Critical couplings of the tail 1/r³ + 1/r⁶ outside a hard core in two dimensions, from Birman–Schwinger traces

In the continuum in two dimensions, H = −∇² − g v(r) (ħ = 1, mass ½), with v(r) = 1/r³ + 1/r⁶ outside a hard core at r = 1, where the wavefunction vanishes. Bound states with |m| = 1 appear at couplings g₁ < g₂ < …. Bound the first two from the sums Tₙ = Σⱼ gⱼ⁻ⁿ, then repeat for |m| = 2 and for |m| = 3.

Bounds are rounded outwards (lower ones down, upper ones up). Percentages come from the printed numbers.

At zero energy the decaying radial function is f/r, with f″ − f′/r = −g v f and f(∞) = 1. It fits the core when the Jost function D(g) = f(1) vanishes. In f = Σ(−g)ⁿfₙ, with f₀ = 1, the step from v fₙ to fₙ₊₁ turns r^(−p) into r^(2−p)/((p − 2)p). With D = Σ(−g)ⁿdₙ:

v f₀ = 1/r³ + 1/r⁶
f₁ = 1/(3r) + 1/(24r⁴)
d₁ = 1/3 + 1/24 = 3/8 = 0.375
v f₁ = 1/(3r⁴) + 3/(8r⁷) + 1/(24r¹⁰)
f₂ = 1/(24r²) + 3/(280r⁵) + 1/(1920r⁸)
d₂ = 1/24 + 3/280 + 1/1920 = 237/4480 ≈ 0.05290179
v f₂ = 1/(24r⁵) + 11/(210r⁸) + 151/(13440r¹¹) + 1/(1920r¹⁴)
f₃ = 1/(360r³) + 11/(10080r⁶) + 151/(1330560r⁹) + 1/(322560r¹²)
d₃ = 1/360 + 11/10080 + 151/1330560 + 1/322560 = 8485/2128896 ≈ 0.003985634
d₄ ≈ 0.0001878025, d₅ ≈ 6.070375×10⁻⁶, d₆ ≈ 1.431063×10⁻⁷

Decimals are shown rounded, and later steps use unrounded values. D is the determinant Π(1 − g/gⱼ) of a positive kernel, so T₁ = d₁, T₂ = d₁T₁ − 2d₂, and so on by Newton's identities:

T₂ = 9/64 − 237/2240 = 39/1120 ≈ 0.03482143
T₃ = 117/8960 − 711/35840 + 8485/709632 = 41/7920 ≈ 0.005176768
T₄ = 41/21120 − 9243/5017600 + 8485/5677056 − 3492757/4649508864 ≈ 0.0008425749
T₅ ≈ 0.0001408168, T₆ ≈ 0.00002374347

Positivity means Tₙ^(−1/n) < g₁ < Tₙ₋₁/Tₙ. By Bonferroni's inequalities, the first zero of D cut off at order n is a lower bound for odd n and an upper one for even n. A validated node count gives 5.90137 < g₁ < 5.90138, and brackets give each printed bound's relative error, from the middle of that interval.

n | Tₙ^(−1/n) | Tₙ₋₁/Tₙ | zero at order n
1 | 2.66 (55%) | none | 2.66 (55%)
2 | 5.35 (9.3%) | 10.77 (82%) | none
3 | 5.78 (2.1%) | 6.73 (14%) | 4.64 (21%)
4 | 5.869 (0.55%) | 6.15 (4.2%) | none
5 | 5.8920 (0.16%) | 5.984 (1.4%) | 5.79 (1.9%)
6 | 5.8985 (0.049%) | 5.931 (0.50%) | 5.916 (0.25%)

Four traces also define a 2×2 Ritz problem, (T₁ − gT₂)(T₃ − gT₄) = (T₂ − gT₃)², or g² − 53.41089g + 286.8283 = 0. Its roots G₁ ≈ 6.05714 and G₂ ≈ 47.354 give g₁ ≤ 6.06, 1.6 times closer than T₃/T₄, and g₂ ≤ 47.4. Taking G₂⁻⁴ ≈ 1.99×10⁻⁷ out of T₄ raises that trace's bound from 5.86945 to g₁ ≥ 5.86980, which removes 1.1% of its error. Taking G₁⁻² ≈ 0.027256 out of T₂ gives g₂ ≥ 11.4, which is 27% below the node count's g₂ ≈ 15.671.

For |m| = 2, the divisor is (p − 2)(p + 2):
v f₀ = 1/r³ + 1/r⁶
f₁ = 1/(5r) + 1/(32r⁴)
d₁ = 1/5 + 1/32 = 37/160 = 0.23125
v f₁ = 1/(5r⁴) + 37/(160r⁷) + 1/(32r¹⁰)
f₂ = 1/(60r²) + 37/(7200r⁵) + 1/(3072r⁸)
d₂ = 1/60 + 37/7200 + 1/3072 = 5099/230400 ≈ 0.02213108
v f₂ = 1/(60r⁵) + 157/(7200r⁸) + 1259/(230400r¹¹) + 1/(3072r¹⁴)
f₃ = 1/(1260r³) + 157/(432000r⁶) + 1259/(26956800r⁹) + 1/(589824r¹²)
d₃ = 1/1260 + 157/432000 + 1259/26956800 + 1/589824 ≈ 0.001205476
d₄ ≈ 0.00004298236
T₂ = 1369/25600 − 5099/115200 = 2123/230400 ≈ 0.009214410
T₃ = 78551/36864000 − 188663/36864000 + 72790567/20127744000 ≈ 0.0006294503
T₄ ≈ 0.000145560388 − 0.000203924805 + 0.000278766440 − 0.000171929446 ≈ 0.00004847258
Then g² − 107.2449g + 1202.555 = 0, so 11.98 ≤ g₁ ≤ 12.73 and, from T₃, 19.0 ≤ g₂ ≤ 94.6.

For |m| = 3, the divisor is (p − 2)(p + 4):
v f₀ = 1/r³ + 1/r⁶
f₁ = 1/(7r) + 1/(40r⁴)
d₁ = 1/7 + 1/40 = 47/280 ≈ 0.1678571
v f₁ = 1/(7r⁴) + 47/(280r⁷) + 1/(40r¹⁰)
f₂ = 1/(112r²) + 47/(15400r⁵) + 1/(4480r⁸)
d₂ = 1/112 + 47/15400 + 1/4480 = 3007/246400 ≈ 0.01220373
v f₂ = 1/(112r⁵) + 369/(30800r⁸) + 807/(246400r¹¹) + 1/(4480r¹⁴)
f₃ = 1/(3024r³) + 41/(246400r⁶) + 269/(11088000r⁹) + 1/(967680r¹²)
d₃ = 1/3024 + 41/246400 + 269/11088000 + 1/967680 = 46337/88704000 ≈ 0.0005223778
d₄ ≈ 0.00001502660
T₂ = 2209/78400 − 3007/123200 = 65/17248 ≈ 0.003768553
T₃ = 611/965888 − 141329/68992000 + 46337/29568000 = 6847/45276000 ≈ 0.0001512280
T₄ ≈ 0.000025384704 − 0.000045990416 + 0.000087684844 − 0.000060106401 ≈ 6.972731×10⁻⁶
Then g² − 176.2484g + 3282.091 = 0, so 19.46 ≤ g₁ ≤ 21.2 and, from T₃, 27.9 ≤ g₂ ≤ 156.

In these two cases node counts give g₁ ≈ 12.132 and 19.829, and g₂ ≈ 26.585 and 39.363, so g₂/g₁ goes from 2.66 to 2.19 and 1.99. Bargmann's 1/T₁ now falls short of g₁ by 64% and 70%, and T₂^(−1/2) by 14% and 18%. These intervals don't order the second |m| = 1 level and the first |m| = 3 level, which the node count puts at g ≈ 15.671 and 19.829.